Quenched free energy of a disordered antiferromagnetic Ising chain in a field

Ising spins ± sit on an infinite chain. A step adds a spin, with weight x if it differs from the last one, times u if it is +. Steps are independently of type A with u = 2 or B with u = 1, equally likely, and x = 2 throughout. Bound γ = lim ⟨ln Z⟩/N = −βf per step.

Bounds are rounded outwards (lower ones down, upper ones up), and the gaps between them come from the printed numbers.

The state is the last spin, + or −. From the old state (row) to the new (column), the transfer matrices are A = [2 2; 4 1] and B = [1 2; 2 1].

By Jensen, averaging Z itself bounds γ from above: (1/2)A + (1/2)B = [3 4; 6 2]/2 has the characteristic polynomial 2λ² − 5λ − 9 and top eigenvalue (5 + √97)/4 ≈ 3.7122, so γ ≤ 1.3117. Multiplying each type's matrix by some c > 0 only adds ⟨ln c⟩ to γ, but can improve this annealed bound (Morita). Annealing shifts the types' frequencies to 0.592 and 0.408, and c = (2, 3) counters that. It gives [7 10; 14 5]/2, with eigenvalue (6 + √141)/2 ≈ 8.9372, and subtracting (1/2) ln 2 + (1/2) ln 3 leaves γ ≤ 1.2944. Such weights on runs of 2, 3 and 4 steps give 1.2941923, 1.2941877 and 1.2941872. From below, ln Z is convex in the entries' logarithms, so each entry may be replaced by its geometric mean: [1.4142 2; 2.8284 1] has eigenvalue 3.5945, and γ ≥ 1.2794.

End the product of matrices with the column e = (1, 1), which doesn't change γ. A step M after the k steps W multiplies Z by a weighted mean of the ratios of WMe's components to We's, whatever came earlier. So the mean logarithms of the least and greatest ratio bound γ.
k = 0: Ae = (4, 5): 4 to 5; Be = (3, 3): 3. So (1/2) ln 4 + (1/2) ln 3 ≤ γ ≤ (1/2) ln 5 + (1/2) ln 3, or 1.242 ≤ γ ≤ 1.355.
k = 1: AAe = (18, 21): 21/5 to 9/2; ABe = (12, 15): 3; BAe = (14, 13): 13/3 to 14/3; BBe = (9, 9): 3. So (1/4) ln(21/5) + (1/2) ln 3 + (1/4) ln(13/3) ≤ γ ≤ (1/4) ln(9/2) + (1/2) ln 3 + (1/4) ln(14/3), or 1.274 ≤ γ ≤ 1.311.
k = 2: AAAe = (78, 93): 13/3 to 31/7; AABe = (54, 63): 3; ABAe = (54, 69): 9/2 to 23/5; ABBe = (36, 45): 3; BAAe = (60, 57): 30/7 to 57/13; BABe = (42, 39): 3; BBAe = (40, 41): 40/9 to 41/9; BBBe = (27, 27): 3. So 1.288 ≤ γ ≤ 1.301.
k = 3: AAAAe = (342, 405): 135/31 to 57/13; AAABe = (234, 279): 3; AABAe = (246, 285): 95/21 to 41/9; AABBe = (162, 189): 3; ABAAe = (234, 297): 99/23 to 13/3; ABABe = (162, 207): 3; ABBAe = (162, 201): 67/15 to 9/2; ABBBe = (108, 135): 3; BAAAe = (264, 249): 83/19 to 22/5; BAABe = (180, 171): 3; BABAe = (192, 177): 59/13 to 32/7; BABBe = (126, 117): 3; BBAAe = (174, 177): 177/41 to 87/20; BBABe = (120, 123): 3; BBBAe = (122, 121): 121/27 to 122/27; BBBBe = (81, 81): 3. So 1.2922 ≤ γ ≤ 1.2959.

Gaps are relative to the plain annealed bound's excess over the last row's midpoint, 0.0175.
k | sequences | γ ≥ | γ ≤ | gap | time
3 | 16 | 1.2922 | 1.2959 | 21% | <0.01 s
4 | 32 | 1.2936 | 1.2949 | 7.4% | <0.01 s
5 | 64 | 1.29398 | 1.29436 | 2.2% | <0.01 s
6 | 128 | 1.29413 | 1.29426 | 0.74% | <0.01 s
7 | 256 | 1.294166 | 1.294205 | 0.22% | <0.01 s
8 | 512 | 1.294181 | 1.294194 | 0.074% | <0.01 s
10 | 2,048 | 1.2941865 | 1.2941878 | 0.0074% | 0.01 s
12 | 8,192 | 1.29418702 | 1.29418716 | 0.00080% | 0.04 s

The periodic chain AB = [6 6; 6 9] grows at 1.3081 per step, above γ. Long pure stretches, with eigenvalues (3 + √33)/2 and 3, give 1.2869, below γ.